Rydberg blockade on a 7×4 array, at detuning Δ = 4

28 atoms sit on a square grid of spacing 1:
  1  2  3  4
  5  6  7  8
  9 10 11 12
 13 14 15 16
 17 18 19 20
 21 22 23 24
 25 26 27 28
A radius of 1.2 blockades 45 pairs. No such pair may be doubly excited. In units of half the Rabi frequency, H = −Σ σˣᵢ − Δk on the allowed configurations, where k counts excited atoms and Δ = 4. Bound the lowest energy E₀.

Bounds, including those on Hψ/ψ, ⟨k⟩ and the cliques' levels, are rounded outwards (lower ones down, upper ones up). Widths come from the printed bounds.

Keeping the blockade only inside the cliques {1,5}, {2,6}, {3,4}, {7,8}, {9,13}, {10,14}, {11,12}, {15,19}, {16,20}, {17,21}, {18,22}, {23,27}, {24,28}, {25,26} enlarges the space, which can only lower the energy. Each clique is then a superatom whose drive grows as √size, with lowest level −(4 + √(16 + 4×2))/2 > −4.45, so E₀ ≥ −14×4.45 = −62.3.

Off-diagonal elements are ≤ 0, so E₀ ≥ min Hψ/ψ for any ψ > 0 (Barta). The N(k) configurations with k excitations leave at most F(k) atoms free to be excited. Take ψ = 2.2ᵏ. Then Hψ/ψ (last column) is lowest for an excited set that leaves the most free:
k | N | F | −k/2.2 − 4k − 2.2F ≥
0 | 1 | 28 | −61.6
1 | 28 | 25 | −59.46
2 | 333 | 22 | −57.31
3 | 2212 | 20 | −57.37
4 | 9091 | 18 | −57.42
5 | 24,238 | 16 | −57.48
6 | 42,864 | 14 | −57.53
7 | 50,726 | 12 | −57.59
8 | 40,235 | 10 | −57.64
9 | 21,356 | 8 | −57.7
10 | 7578 | 6 | −57.75
11 | 1808 | 4 | −57.8
12 | 294 | 3 | −60.06
13 | 32 | 1 | −60.11
14 | 2 | 0 | −62.37
So this ψ gives E₀ ≥ −62.37. From above, ψ = 5.7ᵏ weights the rows by N×32.49ᵏ, mostly k = 11 (1.6%), k = 12 (8.4%), k = 13 (29.6%) and k = 14 (60.2%). The unrounded weights give ⟨k⟩ ≥ 13.479, so E₀ ≤ −(4 + 2/5.7)⟨k⟩ ≤ −58.64.

Now let ψ be any function of k. Barta gives E₀ ≥ −60.15 if every ratio r(k) = ψ(k+1)/ψ(k) has F(k)r(k) ≤ 60.15 − 4k − k/r(k−1). Rounding each down:
  r(0) = 60.15/28 → 2.148
  r(1) = (60.15 − 4 − 1/2.148)/25 → 2.227
  r(2) = (60.15 − 8 − 2/2.227)/22 → 2.329
  r(3) = (60.15 − 12 − 3/2.329)/20 → 2.343
  r(4) = (60.15 − 16 − 4/2.343)/18 → 2.357
  r(5) = (60.15 − 20 − 5/2.357)/16 → 2.376
  r(6) = (60.15 − 24 − 6/2.376)/14 → 2.401
  r(7) = (60.15 − 28 − 7/2.401)/12 → 2.436
  r(8) = (60.15 − 32 − 8/2.436)/10 → 2.486
  r(9) = (60.15 − 36 − 9/2.486)/8 → 2.566
  r(10) = (60.15 − 40 − 10/2.566)/6 → 2.708
  r(11) = (60.15 − 44 − 11/2.708)/4 → 3.021
  r(12) = (60.15 − 48 − 12/3.021)/3 → 2.725
  r(13) = (60.15 − 52 − 13/2.725)/1 → 3.379
and finally 60.15 − 56 − 14/3.379 ≈ 0.0068 ≥ 0. This is a tridiagonal eigenproblem with squared off-diagonals (k+1)F(k) = 28, 50, 66, 80, 90, 96, 98, 96, 90, 80, 66, 48, 39, 14. Rayleigh's upper bound replaces F(k) by its mean (k+1)N(k+1)/N(k), giving 28, 2²×333/28 ≈ 47.6, 3²×2212/333 ≈ 59.8, 4²×9091/2212 ≈ 65.8, 5²×24238/9091 ≈ 66.7, 6²×42864/24238 ≈ 63.7, 7²×50726/42864 ≈ 58.0, 8²×40235/50726 ≈ 50.8, 9²×21356/40235 ≈ 43.0, 10²×7578/21356 ≈ 35.5, 11²×1808/7578 ≈ 28.9, 12²×294/1808 ≈ 23.4, 13²×32/294 ≈ 18.4, 14²×2/32 ≈ 12.3.

Barta's and Rayleigh's bounds, each optimized separately, with parameters counted after symmetry and widths relative to the 3.3063 that driving provably gains below −56:
  ψ(k), from the two tridiagonal eigenvalues (14 parameters): [−60.1468, −58.6676], 45%
  a factor per excited atom (8 parameters, 0.6 s): [−62.2929, −58.7766], 106%
  × a function of k (21 parameters, 1 s): [−60.1412, −58.8027], 40%
  × a factor per free atom (29 parameters, 4 s): [−59.3470, −59.2677], 2.4%
  × pair factors at distance 2 in the blockade graph (47 parameters, 5 s): [−59.3240, −59.2739], 1.5%
  eigenvector (all 200,798 configurations, 0.9 s): [−59.3064, −59.3063]

Eigenvectors also give E₀ ≥ −56.0019 at Δ = 3.75 and −62.6306 at 4.25. By concavity in Δ, the ground state's ⟨k⟩ lies between 4(59.3063 − 56.0019) = 13.2176 and 4(62.6306 − 59.3063) = 13.2972. So a measurement finds one of the 2 maximum independent sets with probability ≥ ⟨k⟩ − 13 ≥ 0.2176 (numerically 0.47).